An organic radical with 10 nuclei, in a field

An electron spin 1/2 has H = 10 Sᶻ + Σ A S·I (model values, MHz) with 1 × ²H (I = 1, A = 6), 6 × ¹⁹F (I = 1/2, A = 4) and 3 × ¹H (I = 1/2, A = −5). Bound the lowest energy E at M = Sᶻ + Σ Iᶻ = −2, 0 and 4.

Bounds are rounded outwards (lower ones down, upper ones up), and the pieces' minima and the coefficients in Hψ/ψ are rounded down. Gains and percentages come from the printed bounds.

A star of bonds has no sign problem, so by Perron–Frobenius each group's total spin K is maximal in the lowest state, K = (1, 3, 3/2). Give each a piece A S·K + βSᶻ − μm, with m = Sᶻ + Kᶻ. These sum to H − μM if Σβ = 10 + 2μ, and then E ≥ μM + the sum of their minima. Their lower Breit–Rabi levels are −A/4 − μm − ½√(A²(K+½)² + 2Aβm + β²), or AK/2 ± β/2 − μm in the stretched states m = ±(K+½). With μ = 0, β = (8, 2, 0) gives E ≥ −8.447 − 8.746 − 3.750 = −20.943 at every M.

Barta's bound is E ≥ min Hψ/ψ for any ψ > 0, with the off-diagonal elements made negative. View a group as 2K qubits with n up, and take ψ = Π zⁿ. To the diagonal energy, flip-flops add −Σ|A|z(2K − n)/2 with the electron up, and −Σ|A|n/(2z) with it down.

M = −2. The basis state Sᶻ = −1/2, Kᶻ = (1, −1, −3/2) gives E ≤ −(10 + 6×1 − 4×1 + 5×3/2)/2 = −9.75. With μ = −1.1 the minima are:
  A = 6, β = 3.5, at m = −1/2: −1.5 − 0.55 − ½√(9² − 21 + 3.5²) ≥ −6.300
  A = 4, β = 7.7, at m = −1/2: −1 − 0.55 − ½√(14² − 30.8 + 7.7²) ≥ −9.042
  A = −5, β = −3.4, at m = −1: 1.25 − 1.1 − ½√(10² − 34 + 3.4²) ≥ −4.254
So E ≥ −6.300 − 9.042 − 4.254 + 2.2 = −17.396. With z = (1.1, 0.62, 1), Hψ/ψ is at least:
  electron up, Σn = 3: −21.79 + 6.3n₁ + 3.24n₂, least at (0, 0, 3): −21.79
  electron down, Σn = 4: 0.25 − 5.728n₁ − 5.226n₂, least at (2, 2, 0): −21.658
So E ≥ −21.79 by Barta. Diagonalizing 20 states certifies [−14.9436, −14.9435], with ⟨Kᶻ⟩ ≈ (0.08, −0.75, −1.12).

M = 0. The basis state Sᶻ = −1/2, Kᶻ = (1, 1, −3/2) gives E ≤ −(10 + 6×1 + 4×1 + 5×3/2)/2 = −13.75. With μ = −1 the minima are:
  A = 6, β = 3.2, at m = 1/2: −1.5 + 0.5 − ½√(9² + 19.2 + 3.2²) ≥ −6.255
  A = 4, β = 8, at m = −1/2: −1 − 0.5 − ½√(14² − 32 + 8²) ≥ −9.050
  A = −5, β = −3.2, at m = −1: 1.25 − 1 − ½√(10² − 32 + 3.2²) ≥ −4.173
So E ≥ −6.255 − 9.050 − 4.173 = −19.478. With z = (1.4, 1.4, 1), Hψ/ψ is at least:
  electron up, Σn = 5: −32.95 + 7.2n₁ + 4.8n₂, least at (0, 2, 3): −23.35
  electron down, Σn = 6: 0.25 − 5.143n₁ − 3.429n₂, least at (2, 4, 0): −23.752
So E ≥ −23.752 by Barta. Diagonalizing 24 states certifies [−17.2989, −17.2988], with ⟨Kᶻ⟩ ≈ (0.56, 1.04, −1.26).

M = 4. The basis state Sᶻ = −1/2, Kᶻ = (1, 3, 1/2) gives E ≤ −(10 + 6×1 + 4×3 − 5×1/2)/2 = −12.75. With μ = 2.1 the minima are:
  A = 6, β = 5, at m = 1/2: −1.5 − 1.05 − ½√(9² + 30 + 5²) ≥ −8.381
  A = 4, β = −1, at m = 5/2: −1 − 5.25 − ½√(14² − 20 + 1²) ≥ −12.903
  A = −5, β = 10.2, at m = 1: 1.25 − 2.1 − ½√(10² − 102 + 10.2²) ≥ −5.901
So E ≥ −8.381 − 12.903 − 5.901 + 8.4 = −18.785. With z = (3.58, 5.87, 6.5), Hψ/ψ is at least:
  electron up, Σn = 9: −140.92 + 13.74n₁ + 13.74n₂ + 13.75n₃, least at (2, 6, 1): −17.25
  electron down, Σn = 10: 0.25 − 3.838n₁ − 2.341n₂ + 2.115n₃, least at (2, 6, 2): −17.242
So E ≥ −17.25 by Barta. Diagonalizing 9 states certifies [−15.5252, −15.5251], with ⟨Kᶻ⟩ ≈ (0.93, 2.89, 0.57).

Each bound's distance from the upper end of E's enclosure, relative to that end's gain below the basis state. The last two bounds optimize a log ψ that is quadratic in the n's:
M | gain | pieces | Barta | quadratic, lower | quadratic, upper
−2 | 5.1935 | 47% | 132% | −15.09 (2.8%) | −14.9424 (0.021%)
0 | 3.5488 | 61% | 182% | −17.49 (5.4%) | −17.2953 (0.099%)
4 | 2.7751 | 117% | 62% | −15.5252 (<0.01%) | −15.5251 (<0.01%)